Casimir bounds for Cu₁₆ as a polyhedron of 12 quadrilaterals and 1 hexagon

All 16 sites are Cu²⁺ (s = 1/2). H = Σ J Sᵢ·Sⱼ over 27 bonds (model values, cm⁻¹):
J = 20 on the path 1–2–…–11, 1–6, 2–5, 4–15, 4–16, 6–9, 8–11, 10–13, 10–16, 13–14, 14–15, 14–16
J = −10 on 1–12, 3–12, 7–12, 11–12, 12–13, 12–15
Bound E₀, the lowest of its 65,536 energies, by splitting H into solvable pieces.

Bounds are rounded outwards (lower ones down, upper ones up). Gaps, the slack and its shares come from the printed numbers.

If H is a sum of pieces, E₀ is at least the sum of their lowest eigenvalues. S(A) sums the spins on the sites A, so S(A)² = Σ s(s+1) + 2Σ Sᵢ·Sⱼ. Two such spins of sizes a and b, coupled to c (written a ⊗ b → c), have S(A)·S(B) = [c(c+1) − a(a+1) − b(b+1)]/2. Images are under the 6 symmetries generated by (1 3)(4 6)(7 15)(8 14)(9 16)(11 13) and (1 7)(2 8)(3 11)(4 10)(5 9)(13 15).

Minimizing each bond, E₀ ≥ −21×20×(1/2)×(1/2 + 1) − 6×10×(1/2)×(1/2) = −330. That would need S₄·S(3,5,15,16) = −4×0.75 = −3, below its minimum −1.5.

A star is a site with some of its neighbours. A linear program shares the couplings among stars:
  20 S₄·S(3,5,15,16) ≥ −20×(1/2)×(2 + 1) = −30; likewise S₆·S(1,5,7,9) and S₁₀·S(9,11,13,16)
  20 S₂·S(1,3,5) ≥ −20×(1/2)×(3/2 + 1) = −25; likewise S₈·S(7,9,11) and S₁₄·S(13,15,16)
  −10 S₁·S₁₂ ≥ −10×(1/2)×(1/2) = −2.5; likewise S₃·S₁₂, S₇·S₁₂, S₁₁·S₁₂, S₁₂·S₁₃ and S₁₂·S₁₅
So E₀ ≥ −3×30 − 3×25 − 6×2.5 = −180. Bicliques such as S(1,3)·S(2,12) gain nothing.

Any state's mean energy bounds E₀ from above. A collinear state with 2, 4, 6, 8, 10, 14 down satisfies every bond and gives −21×5 − 6×2.5 = −120. In a coupled state Sᵢ acts as gᵢS(A) (projection theorem), with g = 1 at first. Joining A to B adds the energy K times the product S(A)·S(B), where K = Σ J gᵢgⱼ over the bonds between them:
  Align S(1,3,5) to 3/2: g = 1/3.
  Align S(6,10) to 1: g = 1/2.
  Align S(7,9,11) to 3/2: g = 1/3.
  Align S(13,15,16) to 3/2: g = 1/3.
  S(13,15,16) with S₁₄, 3/2 ⊗ 1/2 → 1: product (2 − 3.75 − 0.75)/2 = −1.25, K = 3×20×(1/3) = 20, energy −25; g scales by (3.75 − 1.25)/2 = 5/4 and −1/4.
  S(1,3,5) with S₂, 3/2 ⊗ 1/2 → 1: product (2 − 3.75 − 0.75)/2 = −1.25, K = 3×20×(1/3) = 20, energy −25; g scales by (3.75 − 1.25)/2 = 5/4 and −1/4.
  S(1,2,3,5) with S(13,14,15,16), 1 ⊗ 1 → 2: product (6 − 2 − 2)/2 = 1, K = 0, energy 0; g scales by 1/2 and 1/2.
  S(7,9,11) with S₈, 3/2 ⊗ 1/2 → 1: product (2 − 3.75 − 0.75)/2 = −1.25, K = 3×20×(1/3) = 20, energy −25; g scales by (3.75 − 1.25)/2 = 5/4 and −1/4.
  S(1,2,3,5,13,14,15,16) with S₄, 2 ⊗ 1/2 → 3/2: product (3.75 − 6 − 0.75)/2 = −1.5, K = 4×20×(5/24) = 50/3, energy −25; g scales by (6 − 1.5)/3.75 = 6/5 and −1/5.
  S(1…5,13,14,15,16) with S(7,8,9,11), 3/2 ⊗ 1 → 5/2: product (8.75 − 3.75 − 2)/2 = 1.5, K = 0, energy 0; g scales by (3.75 + 1.5)/8.75 = 3/5 and 2/5.
  S(1…5,7,8,9,11,13,14,15,16) with S(6,10), 5/2 ⊗ 1 → 3/2: product (3.75 − 8.75 − 2)/2 = −3.5, K = 4×20×(3/20)×(1/2) + 4×20×(1/6)×(1/2) = 38/3, energy −133/3; g scales by (8.75 − 3.5)/3.75 = 7/5 and −2/5.
  S(1…11,13,14,15,16) with S₁₂, 3/2 ⊗ 1/2 → 2: product (6 − 3.75 − 0.75)/2 = 0.75, K = −4×10×(21/100) − 2×10×(7/30) = −196/15, energy −9.8.
So E₀ ≤ −4×25 − 133/3 − 9.8 = −2312/15, with S = 2.

method | certified E₀ | relative gap to −168.91
27 bonds | ≥ −330.00 | 95.4%
+ 138 stars | ≥ −180.00 | 6.6%
+ 12 bicliques | ≥ −180.00 | 6.6%
+ mixtures of S(A)², S(B)², S(A)·S(B) on pairs, ≤ 6 connected sites, stars or bicliques (0.6 s) | ≥ −180.00 | 6.6%
SDP, ⟨O†O⟩ ≥ 0 for O linear in the spins (26 moments, <0.1 s) | ≥ −360.01 | 113%
SDP, O quadratic (978 moments, 2 s) | ≥ −170.56 | 0.98%
collinear | ≤ −120.00 | 29%
coupled | ≤ −154.13 | 8.8%
matrix-product state (80 multiplets kept, S = 2, 2 s) | ≤ −168.91 | 0

Uncertified ⟨Sᵢ·Sⱼ⟩, averaged over images, in the matrix-product state (coupled state in brackets): −0.402 (−0.417) on 1–2, −0.368 (−0.289) on 1–6, 0.213 (0.163) on 1–12, −0.394 (−0.417) on 2–5, −0.334 (−0.289) on 4–5. The last split's slack, −168.91 + 180 = 11.09, divides among its pieces by how far their means in that state (from unrounded correlations) exceed their minima:
piece | mean | minimum | share with images
20 S₄·S(3,5,15,16) | −28.08 | −30 | 52%
20 S₂·S(1,3,5) | −23.97 | −25 | 28%
−10 S₁·S₁₂ | −2.13 | −2.5 | 20%